Rydberg blockade on a 17-site patch of the triangular lattice, at detuning Δ = 6

17 atoms sit on a triangular grid of spacing 1 (dots are empty):
   .   .   1   .   .
 .   2   3   4   .
   5   6   7   8   9
10  11  12  13  14
  15  16  17   .   .
A radius of 1.3 blockades 35 pairs. No such pair may be doubly excited. In units of half the Rabi frequency, H = −Σ σˣᵢ − Δk on the allowed configurations, where k counts excited atoms and Δ = 6. Bound the lowest energy E₀.

Bounds, including those on Hψ/ψ, ⟨k⟩ and the cliques' levels, are rounded outwards (lower ones down, upper ones up). Widths come from the printed bounds.

Keeping the blockade only inside the cliques {1,3,4}, {2,5,6}, {7,12,13}, {8,9,14}, {10,11,15}, {16,17} enlarges the space, which can only lower the energy. Each clique is then a superatom whose drive grows as √size, with lowest level −(6 + √(36 + 4×3))/2 > −6.465 and −(6 + √(36 + 4×2))/2 > −6.317, so E₀ ≥ −5×6.465 − 6.317 = −38.642.

Off-diagonal elements are ≤ 0, so E₀ ≥ min Hψ/ψ for any ψ > 0 (Barta). The N(k) configurations with k excitations leave at most F(k) atoms free to be excited. Take ψ = 2.1ᵏ. Then Hψ/ψ (last column) is lowest for an excited set that leaves the most free:
k | N | such a set | its free atoms | F | −k/2.1 − 6k − 2.1F ≥
0 | 1 | {} | {1…17} | 17 | −35.7
1 | 17 | {1} | {2,5…17} | 14 | −35.88
2 | 101 | {1,2} | {7…17} | 11 | −36.06
3 | 261 | {1,2,9} | {7,10,11,12,13,15,16,17} | 8 | −36.23
4 | 296 | {1,2,7,9} | {10,11,15,16,17} | 5 | −36.41
5 | 129 | {1,2,7,9,17} | {10,11,15} | 3 | −38.69
6 | 14 | {1,2,7,9,10,16} | {} | 0 | −38.86
So this ψ gives E₀ ≥ −38.86. From above, ψ = 8.7ᵏ weights the rows by N×75.69ᵏ, mostly k = 5 (10.8%) and k = 6 (88.9%). The unrounded weights give ⟨k⟩ ≥ 5.885, so E₀ ≤ −(6 + 2/8.7)⟨k⟩ ≤ −36.66.

Now let ψ be any function of k. Barta gives E₀ ≥ −38.67 if every ratio r(k) = ψ(k+1)/ψ(k) has F(k)r(k) ≤ 38.67 − 6k − k/r(k−1). Rounding each down:
  r(0) = 38.67/17 → 2.274
  r(1) = (38.67 − 6 − 1/2.274)/14 → 2.302
  r(2) = (38.67 − 12 − 2/2.302)/11 → 2.345
  r(3) = (38.67 − 18 − 3/2.345)/8 → 2.423
  r(4) = (38.67 − 24 − 4/2.423)/5 → 2.603
  r(5) = (38.67 − 30 − 5/2.603)/3 → 2.249
and finally 38.67 − 36 − 6/2.249 ≈ 0.0021 ≥ 0. This is a tridiagonal eigenproblem with squared off-diagonals (k+1)F(k) = 17, 28, 33, 32, 25, 18. Rayleigh's upper bound replaces F(k) by its mean (k+1)N(k+1)/N(k), giving 17, 2²×101/17 ≈ 23.8, 3²×261/101 ≈ 23.3, 4²×296/261 ≈ 18.1, 5²×129/296 ≈ 10.9, 6²×14/129 ≈ 3.91.

Barta's and Rayleigh's bounds, each optimized separately, with parameters counted after symmetry and widths relative to the 1.4844 that driving provably gains below −36:
  ψ(k), from the two tridiagonal eigenvalues (6 parameters): [−38.6678, −36.6800], 134%
  a factor per excited atom (17 parameters, 0.1 s): [−38.2409, −37.4537], 53%
  × a function of k (22 parameters): [−38.0403, −37.4538], 40%
  × a factor per free atom (37 parameters, 0.3 s): [−37.5328, −37.4818], 3.4%
  × pair factors at distance 2 in the blockade graph (75 parameters, 1 s): [−37.5123, −37.4820], 2.0%
  eigenvector (all 819 configurations): [−37.4845, −37.4844]

Eigenvectors also give E₀ ≥ −36.0434 at Δ = 5.75 and −38.9297 at 6.25. By concavity in Δ, the ground state's ⟨k⟩ lies between 4(37.4844 − 36.0434) = 5.764 and 4(38.9297 − 37.4844) = 5.7812. So a measurement finds one of the 14 maximum independent sets with probability ≥ ⟨k⟩ − 5 ≥ 0.764 (numerically 0.79).